An electron and a repulsive charge in a hard sphere with a cubic field

In atomic units and without spin, H = ½p² + 1/r − 0.6(x⁴ + y⁴ + z⁴ − 3x²y² − 3y²z² − 3z²x²) in the continuum ball r < 2, with ψ = 0 at its wall. Enclose E, the lowest level with L_z ≡ 2 mod 4, even parity in y and odd parity in z. Levels are counted within that sector.

Bounds are rounded outwards (lower ones and floors down, upper ones up). Gaps come from the printed numbers.

Split off U = −0.6(x⁴ + y⁴ + z⁴ − 3x²y² − 3y²z² − 3z²x²), which is at least −9.6 in the ball. The rest separates, and local energies bound its first levels:
level | orbital (m) | at least | with U = −9.6
1 | 4f (2) | 6.858 | −2.742
2 | 6h (2) | 11.634 | 2.034
3 | 5f (2) | 14.490 | 4.890
4 | 8k (2) | 17.644 | 8.044
5 | 8k (6) | 17.644 | 8.044
6 | 7h (2) | 21.843 | 12.243
7 | 6f (2) | 24.504 | 14.904

Try f = r³(2 − r)Y(3, 2), where Y(ℓ, m) are normalized spherical harmonics with Condon–Shortley signs, taken real and going as cos mφ.
  (x⁴ + y⁴ + z⁴ − 3x²y² − 3y²z² − 3z²x²)Y(3, 2) = r⁴[−(2/33)Y(3, 2) − (20√11/429)Y(5, 2) + (5√858/858)Y(7, 6) + (0.21412)Y(7, 2)], and ⟨r⁴⟩ = 528/91.
With ⟨½p²⟩ = 55/8 and ⟨1/r⟩ = 11/16, E ≤ 6.875 + 0.6875 + 96/455 ≤ 7.774, and the variance is 25.18. Temple's bound E ≥ ⟨H⟩ − variance/(ρ − ⟨H⟩) needs a floor ρ under level 2 but above ⟨H⟩, and 2.034 is too low.

To raise it, replace U by sU − 9.6(1 − s), so that every level rises with s. A floor ρ for one level then stays valid at larger s. There, each negative root of (H − ρ)v = μ(H − ρ)²v in a basis gives a floor ρ + 1/μ for one of the levels below (Lehmann). With 100 polynomials, and each s chosen beforehand from their Ritz values:
s | floor used | new floors, from level 1 | seconds, given the matrices
0.25 | 14.904 for level 7 | −0.310, 4.344, 7.314, 10.271, 10.528, 14.569 | 0.006
0.65 | 14.569 for level 6 | 3.551, 8.013, 11.153, 13.839, 14.479 | 0.004
0.7 | 14.479 for level 5 | 4.030, 8.470, 11.629, 14.284 | 0.004
0.95 | 14.284 for level 4 | 6.417, 10.744, 13.994 | 0.004
1 | 13.994 for level 3 | 6.891, 11.198 | 0.004
With ρ = 11.198 as the floor for level 2, the single function f gives about 7.7735 − 25.18/3.425, so E ≥ 0.4. Two orthogonal functions, each normalized, do better:
function | row of H | row of H² | coefficient
r³(2 − r)Y(3, 2) | 7.7735, 2.8420 | 85.610, 135.463 | 15
r³(2 − r)(r − 3/2)Y(3, 2) | 2.8420, 17.7924 | 135.463, 572.440 | −4
That mixture has ⟨H⟩ ≈ 1692.6759/241 ≈ 7.0236, ⟨H²⟩ ≈ 12165.73/241 ≈ 50.480 and variance 1.15, so 6.74 ≤ E ≤ 7.03.

Lehmann's lower bound is Temple's for the best mixture. Here it and Ritz's upper bound use polynomials in r, x, y and z that vanish at the wall, and Δ ≈ 4.31 is the distance to level 2.
degree | functions | Lehmann from 11.198 | Ritz | gap/Δ | seconds, given the matrices
4 | 1 | 0.4 | 7.8 | 1.7 | 0.003
5 | 2 | 6.75 | 7.03 | 0.065 | 0.003
6 | 4 | 6.76 | 6.99 | 0.053 | 0.003
7 | 6 | 6.80 | 6.97 | 0.039 | 0.003
8 | 10 | 6.826 | 6.917 | 0.021 | 0.003
10 | 20 | 6.8893 | 6.8929 | 8.4e-4 | 0.003
12 | 35 | 6.8909 | 6.8921 | 2.8e-4 | 0.004
14 | 56 | 6.891867 | 6.891887 | 4.6e-6 | 0.005
17 | 100 | 6.89188190 | 6.89188270 | 1.9e-7 | 0.01
The first floor, 2.034, is below E itself.

The best function has ⟨x⁴ + y⁴ + z⁴ − 3x²y² − 3y²z² − 3z²x²⟩ ≈ 0.185 (f has −0.352), and its largest weights are 0.9802 on Y(3, 2), 0.0123 on Y(5, 2), 0.0045 on Y(7, 2), 0.0029 on Y(7, 6) and 5.2e-5 on Y(9, 6) (uncertified).

Scaling the applied field:
factor | steps in s | level 2's floor before | after | lower | upper
0.1 | 1 | 10.674 | 11.599 | 6.87308 | 6.87309
0.3 | 1 | 8.754 | 11.525 | 6.89569 | 6.89570
0.7 | 3 | 4.914 | 11.350 | 6.91073 | 6.91074
1 | 5 | 2.034 | 11.198 | 6.89188 | 6.89189
1.3 | 5 | −0.846 | 11.029 | 6.84267 | 6.84268